Building a superpotential for a charge screened by a Gaussian cloud, one function at a time

In the continuum in three dimensions, H = −½∇² + V(r) in atomic units, with V(r) = −erfc(0.005r)/r. Bound the lowest level E with ℓ = 2 and with ℓ = 4 by factorizing H. Errors are relative to the binding energy.

Bounds are rounded outwards (lower ones down, upper ones up). Errors come from the printed numbers, unless stated otherwise.

For ℓ = 2 and any φ(r), let A = d/dr − 3/r + φ. On reduced radial functions H = ½A†A + L, where L = V + ½(φ′ + 6φ/r − φ²), so E ≥ inf L (Barta), as A†A ≥ 0. If the solution of Au = 0 has a finite norm and energy, it gives the upper bound ⟨L⟩. Maximizing inf L is a convex problem. Of 27 candidate terms, each step adds the one that does best and can be rounded and proved in interval arithmetic, with near ties going to the shorter formula. A few of the others, picked by rank, are compared with it, using unrounded and uncertified optima. The tables give each step's bounds, L at a few radii, and the time to round and prove the lower bound. Errors are measured from the middle of the node count's interval.

1. Alone, 1/(50 + r) leaves an error of 6.0%. Using e^(−0.02r) instead would make it 1.2 times as large, and using a constant instead would make it 2.0 times as large. With φ = 20/(50 + r), L = −erfc(0.005r)/r + 60/(r(50 + r)) − 210/(50 + r)² ≥ −0.0529, tightest at r ≈ 9.2. Here u = r³ (50 + r)⁻²⁰.
2. Adding r e^(−0.0004r²) removes 98% of the error. That gain would be 99.8% as large with r/(2500 + r²), 92% with e^(−0.05r) and under 1% with 1/r. With φ = 16.97/(50 + r) + 0.005275r e^(−0.0004r²), L = 0.0184625e^(−0.0004r²) − 0.00000211r²e^(−0.0004r²) − erfc(0.005r)/r − 0.0000139128125r²e^(−0.0008r²) + 50.91/(r(50 + r)) − 0.08951675r e^(−0.0004r²)/(50 + r) − 152.47545/(50 + r)² ≥ −0.049989, tightest at r ≈ 7.4 and 18. Here u = r³ (50 + r)^(−16.97) exp(6.59375e^(−0.0004r²)).
3. Adding a constant removes 94% of the error. That gain would be 85% as large with r e^(−0.5r), 69% with 1/(20 + r) and under 1% with 1/r. With φ = 0.9/(50 + r) + 0.000274r e^(−0.0004r²) + 0.315685, φ′ = −0.9/(50 + r)² + 0.0000002192(1250 − r²)e^(−0.0004r²) and L ≥ −0.0499237, tightest at r ≈ 7.6 and 18.
4. Adding r e^(−0.5r) removes 84% of the error. That gain would be 94% as large with r/(4 + r²). With φ = 0.9/(50 + r) + 0.0002686r e^(−0.0004r²) + 0.315736 − 0.000254r e^(−0.5r), φ′ = −0.9/(50 + r)² + 0.00000021488(1250 − r²)e^(−0.0004r²) + 0.000127(r − 2)e^(−0.5r) and L ≥ −0.04992023, tightest at r ≈ 8.5 and 16.

A validated node count gives −0.0499195756 < E < −0.0499195755.
step | lower | error | upper | error | L(3) | L(6.5) | L(10) | L(15) | L(20) | time
1 | −0.0529 | 6.0% | −0.04963 | 0.58% | −0.0251 | −0.0506 | −0.0527 | −0.0492 | −0.0444 | 20 ms
2 | −0.049989 | 0.14% | −0.04991926 | 0.00063% | −0.04858 | −0.049974 | −0.049950 | −0.049964 | −0.049952 | 0.1 s
3 | −0.0499237 | 0.0083% | −0.04991957459 | 1.9×10⁻⁶% | −0.0498375 | −0.0499224 | −0.0499217 | −0.0499219 | −0.0499226 | 0.1 s
4 | −0.04992023 | 0.0013% | −0.04991957512 | 8.6×10⁻⁷% | −0.04991614 | −0.04991993 | −0.04992010 | −0.04992015 | −0.04991656 | 0.2 s

Refitting without one term multiplies the final unrounded error by 9200 (1/(50 + r)), 140 (r e^(−0.0004r²)), 22 (a constant) and 6.4 (r e^(−0.5r)). At step 4 the dual optimum (uncertified), the lowest-energy distribution that these terms can't rule out, puts probabilities 0.09, 0.58 and 0.33 at r ≈ 4.09, 8.50 and 15.7. Its ⟨r⟩ ≈ 10.5 and ⟨V⟩ ≈ −0.106 compare with the true 10.5 and −0.105.

For ℓ = 4, L = V + ½(φ′ + 10φ/r − φ²).

1. Alone, 1/(100 + r) leaves an error of 5.5%. Using e^(−0.01r) instead would make it 1.2 times as large, and using 1/√r instead would make it 2.7 times as large. With φ = 25/(100 + r), L = −erfc(0.005r)/r + 125/(r(100 + r)) − 325/(100 + r)² ≥ −0.01519, tightest at r ≈ 25. Here u = r⁵ (100 + r)⁻²⁵.
2. Adding r/(10000 + r²) removes 99% of the error. That gain would be 99.7% as large with r e^(−0.0001r²). With φ = 20.44/(100 + r) + 15.39r/(10000 + r²), L = −erfc(0.005r)/r + 102.2/(r(100 + r)) + 84.645/(10000 + r²) − 219.1168/(100 + r)² − 314.5716r/((100 + r)(10000 + r²)) − 133.81605r²/(10000 + r²)² ≥ −0.014408, tightest at r ≈ 20 and 37. Here u = r⁵ (100 + r)^(−20.44) (10000 + r²)^(−7.695).
3. Adding a constant removes 76% of the error. That gain would be 68% as large with r/(400 + r²). With φ = 3.2/(100 + r) + 2.2r/(10000 + r²) + 0.16893, L = 0.84465/r − 0.01426867245 − erfc(0.005r)/r + 16/(r(100 + r)) − 0.540576/(100 + r) + 12.1/(10000 + r²) − 0.371646r/(10000 + r²) − 6.72/(100 + r)² − 7.04r/((100 + r)(10000 + r²)) − 4.62r²/(10000 + r²)² ≥ −0.0143994, tightest at r ≈ 21 and 46.

A validated node count gives −0.0143966524 < E < −0.0143966523.
step | lower | error | upper | error | L(10) | L(19) | L(27) | L(36) | L(50) | time
1 | −0.01519 | 5.5% | −0.01428 | 0.81% | −0.00759 | −0.01467 | −0.01513 | −0.01424 | −0.01225 | 30 ms
2 | −0.014408 | 0.079% | −0.014396588 | 0.00045% | −0.014144 | −0.014407 | −0.014401 | −0.014406 | −0.014343 | 70 ms
3 | −0.0143994 | 0.019% | −0.0143966505 | 0.000013% | −0.0143286 | −0.0143984 | −0.0143979 | −0.0143977 | −0.0143986 | 0.1 s

At step 3 the dual optimum (uncertified), the lowest-energy distribution that these terms can't rule out, puts probabilities 0.736 and 0.264 at r ≈ 21.6 and 45.1. Its ⟨r⟩ ≈ 27.8 and ⟨V⟩ ≈ −0.0343 compare with the true 27.6 and −0.0343.

These factorizations alone put the excitation energy between 0.0355201 and 0.0355236.